14 free fermions in a polyomino of 15 squares

· · · A ·
B C D E F
G H I J K
L M N O ·

A to O are unit squares. Spinless fermions fill the lowest 14 levels λₙ of the continuum −∇² in their union, which has hard walls. Bound each level and the total energy. How evenly do they spread?

Bounds are rounded outwards (lower ones down, upper ones up). Gaps and percentages come from the printed bounds.

With area 15, the Li–Yau bound on the sum is 2π×14²/15 ≥ 82.10. Cutting the region into rectangles, and freeing each side that isn't entirely wall, lowers every level. A rectangle's levels are π² times the sum of (half-waves/length)² along x and y:

piece | size | hard on | levels/π²
A | 1×1 | left, right, top | 1 + (1/2)² = 5/4; too high: 1 + (3/2)² = 13/4
BCDGHILMN | 3×3 | left, bottom, top | (1/6)² + (1/3)² = 5/36; (1/2)² + (1/3)² = 13/36; (1/6)² + (2/3)² = 17/36; (1/2)² + (2/3)² = 25/36; (5/6)² + (1/3)² = 29/36; (1/6)² + 1 = 37/36; (5/6)² + (2/3)² = 41/36; (1/2)² + 1 = 5/4; too high: (7/6)² + (1/3)² = 53/36
EJO | 1×3 | bottom | 0 + (1/6)² = 1/36; 0 + (1/2)² = 1/4; 0 + (5/6)² = 25/36; 1 + (1/6)² = 37/36; 1 + (1/2)² = 5/4; too high: 0 + (7/6)² = 49/36
FK | 1×2 | right, bottom, top | (1/2)² + (1/2)² = 1/2; (1/2)² + 1 = 5/4; too high: (1/2)² + (3/2)² = 5/2

Hard partitions raise every level:

piece | size | levels/π²
A | 1×1 | too high: 1 + 1 = 2
BCDEGHIJLMNO | 4×3 | (1/4)² + (1/3)² = 25/144; (1/2)² + (1/3)² = 13/36; (1/4)² + (2/3)² = 73/144; (3/4)² + (1/3)² = 97/144; (1/2)² + (2/3)² = 25/36; (3/4)² + (2/3)² = 145/144; (1/4)² + 1 = 17/16; 1 + (1/3)² = 10/9; (1/2)² + 1 = 5/4; 1 + (2/3)² = 13/9; (3/4)² + 1 = 25/16; (5/4)² + (1/3)² = 241/144; (1/4)² + (4/3)² = 265/144; too high: 1 + 1 = 2
FK | 1×2 | 1 + (1/2)² = 5/4; too high: 1 + 1 = 2

Crouzeix–Raviart levels μₙ on triangles of diameter at most h give 1/λₙ ≤ 1/μₙ + (0.1893h)² (Liu). This proves λ₁₆ ≥ 17.9, which lets the Lehmann–Goerisch method turn 15 piecewise polynomial Ritz functions into lower bounds. Level by level, there are four lower bounds and two upper ones:

n | ≥ cut | ≥ enclosing 5×4 box | ≥ Liu | ≥ Lehmann | ≤ Ritz | ≤ partitioned
1 | 0.27 | 1.01 | 1.57 | 1.58124 | 1.58125 | 1.72
2 | 1.37 | 2.19 | 2.93 | 2.95694 | 2.95695 | 3.57
3 | 2.46 | 2.86 | 4.60 | 4.63425 | 4.63427 | 5.01
4 | 3.56 | 4.04 | 5.17 | 5.20472 | 5.20473 | 6.65
5 | 4.66 | 4.16 | 6.48 | 6.54514 | 6.54516 | 6.86
6 | 4.93 | 5.94 | 7.58 | 7.64364 | 7.64366 | 9.94
7 | 6.85 | 6.02 | 8.79 | 8.91188 | 8.91194 | 10.49
8 | 6.85 | 6.93 | 10.20 | 10.29532 | 10.29536 | 10.97
9 | 7.95 | 7.13 | 10.88 | 10.99352 | 10.99358 | 12.34
10 | 10.14 | 8.78 | 10.99 | 11.11920 | 11.11926 | 12.34
11 | 10.14 | 9.10 | 12.82 | 12.99029 | 12.99039 | 14.26
12 | 11.24 | 10.26 | 14.04 | 14.27134 | 14.27154 | 15.43
13 | 12.33 | 10.48 | 14.21 | 14.40162 | 14.40179 | 16.52
14 | 12.33 | 11.44 | 15.71 | 15.92991 | 15.93068 | 18.17

Below, bracketing sums the cut and partitioned columns, and the finer Liu row and the last row sum theirs. The other rows are separate runs. Rows with a polynomial degree use Lehmann–Goerisch and Ritz, on meshes that are plain or graded towards the re-entrant corners. Liu's totals are compared with the last upper bound.

method | size | total ≥ | total ≤ | gap/upper | time
bracketing | 4 and 3 pieces | 95 | 145 | 34% | –
Liu, h = 0.50 | 342 edges | 108.9 | – | 15% | 30 ms
Liu, h = 0.13 | 5688 edges | 125.9 | – | 1.2% | 0.5 s
degree 2 | 103 functions | 102 | 133 | 23% | 10 ms
degree 3 | 244 functions | 125.4 | 128.0 | 2.0% | 20 ms
degree 3, graded | 550 functions | 126.5 | 127.8 | 1.0% | 30 ms
degree 5, graded | 2446 functions | 127.4790 | 127.4806 | 0.0013% | 0.1 s

A uniform gas would have 0.933 particles per unit area. The trial determinant has these densities, uncertified:

   ·    ·    · 0.59    ·
0.76 0.93 0.92 1.22 0.76
0.93 1.26 1.32 1.24 0.77
0.69 0.91 0.95 0.75    ·